Building the Kantorovich potential of four dipoles on 9 sites of a square lattice

A finite lattice model has four dipoles, at most one per site. The sites are A (0,0), B (0,1), C (1,1), D (2,1), E (3,1), F (4,1), G (0,2), H (3,2), J (3,3):

  A
  B C D E F
  G     H
        J

The dipolar pair energy 200/r³ is rounded to w = 200, 71, 25, 18, 9, 7, 6, 4, 3, 3, 3 at squared distances r² = 1, 2, 4, 5, 8, 9, 10, 13, 16, 17, 18. The mean occupations are ρ = A 0.3, B 0.3, C 0.3, D 0.4, E 0.8, F 0.9, G 0.2, H 0.5, J 0.3. A plan is a mixture of configurations (lists of occupied sites) with these means, and V is the least mean repulsion of any plan. No quantum state with these occupations has less.

The pair energies are
    B   C   D   E   F   G   H   J
A 200  71  18   6   3  25   4   3
B     200  25   7   3 200   6   4
C         200  25   7  71  18   9
D             200  25  18  71  18
E                 200   6 200  25
F                       3  71  18
G                           7   6
H                             200

Given any potential u on the sites, call a configuration's repulsion minus its sum of u its net energy. If c is the lowest of the 126 net energies, averaging gives V ≥ c + Σ u_i ρ_i. Start from the Hartree potential Σ_{j≠i} w_ij ρ_j, rounded: u = A 104, B 183, C 214, D 300, E 380, F 215, G 109, H 322, J 149. The lowest is BDFH, with c = 201 − 183 − 300 − 215 − 322 = −819, so V ≥ −819 + 995.3 = 176.3.

If every lowest configuration has at most k dipoles in a set S, but ρ(S) > k, raising u on S by δ gains δ(ρ(S) − k), until a fuller configuration ties. Each step scans many sets for an S with a large gain. It lists the configurations that are lowest, then one that ties with them soonest and its present net energy.
1. S = EF has ρ = 1.7 but gets 1 from BDFH. CEFJ has 2 there, at 284 − 214 − 380 − 215 − 149 = −674, so δ = 145. Now u = (104, 183, 214, 300, 525, 360, 109, 322, 149), c = −964, V ≥ 277.8.
2. S = AEH has ρ = 1.6 but gets 1 from BDFH, CEFJ. BEFH has 2 there, at 487 − 183 − 525 − 360 − 322 = −903, so δ = 61. Now u = (165, 183, 214, 300, 586, 360, 109, 383, 149), c = −1025, V ≥ 314.4.
3. S = DEFG has ρ = 2.3 but gets 2 from BDFH, BEFH, CEFJ. AEFG has 3 there, at 243 − 165 − 586 − 360 − 109 = −977, so δ = 48. Now u = (165, 183, 214, 348, 634, 408, 157, 383, 149), c = −1121, V ≥ 328.8.
4. S = DEGHJ has ρ = 2.2 but gets 2 from AEFG, BDFH, BEFH, CEFJ. DFGH has 3 there, at 195 − 348 − 408 − 157 − 383 = −1101, so δ = 20. Now u = (165, 183, 214, 368, 654, 408, 177, 403, 169), c = −1161, V ≥ 332.8.
5. S = ADEHJ has ρ = 2.3 but gets 2 from AEFG, BDFH, BEFH, CEFJ, DFGH. ADFH has 3 there, at 192 − 165 − 368 − 408 − 403 = −1152, so δ = 9. Now u = (174, 183, 214, 377, 663, 408, 177, 412, 178), c = −1179, V ≥ 335.5.
6. S = DE has ρ = 1.2 but gets 1 from ADFH, AEFG, BDFH, BEFH, CEFJ, DFGH. DEFG has 2 there, at 452 − 377 − 663 − 408 − 177 = −1173, so δ = 6. Now u = (174, 183, 214, 383, 669, 408, 177, 412, 178), c = −1185, V ≥ 336.7.
7. S = ABCDE has ρ = 2.1 but gets at most 2 from ADFH, AEFG, BDFH, BEFH, CEFJ, DEFG, DFGH. BDEF has 3 there, at 460 − 183 − 383 − 669 − 408 = −1183, so δ = 2. Now u = (176, 185, 216, 385, 671, 408, 177, 412, 178), c = −1189, V ≥ 336.9.
8. S = ABCDEGHJ has ρ = 3.1 but gets 3 from ADFH, AEFG, BDEF, BDFH, BEFH, CEFJ, DEFG. AEGH has 4 there, at 248 − 176 − 671 − 177 − 412 = −1188, so δ = 1. Now u = (177, 186, 217, 386, 672, 408, 178, 413, 179), c = −1192, V ≥ 337.

The lowest configurations can now be mixed into ρ, and such a plan attains the bound:
probability | configuration | repulsion | sum of u
0.3 | CEFJ | 25 + 7 + 9 + 200 + 25 + 18 = 284 | 1476
0.2 | ADFH | 18 + 3 + 4 + 25 + 71 + 71 = 192 | 1384
0.2 | BEFH | 7 + 3 + 6 + 200 + 200 + 71 = 487 | 1679
0.1 | AEGH | 6 + 25 + 4 + 6 + 200 + 7 = 248 | 1440
0.1 | BDEF | 25 + 7 + 3 + 200 + 25 + 200 = 460 | 1652
0.1 | DEFG | 200 + 25 + 18 + 200 + 6 + 3 = 452 | 1644
Hence V = 0.3·284 + 0.2·192 + 0.2·487 + 0.1·248 + 0.1·460 + 0.1·452 = 337, which is 160.75 below the mean field, Σ_{i<j} w_ij ρ_i ρ_j = 497.75. Relative to that 160.75, the gap was 99.969% initially, 14% after step 2, 2.6% after step 4, 0.19% after step 6 and 0.062% after step 7.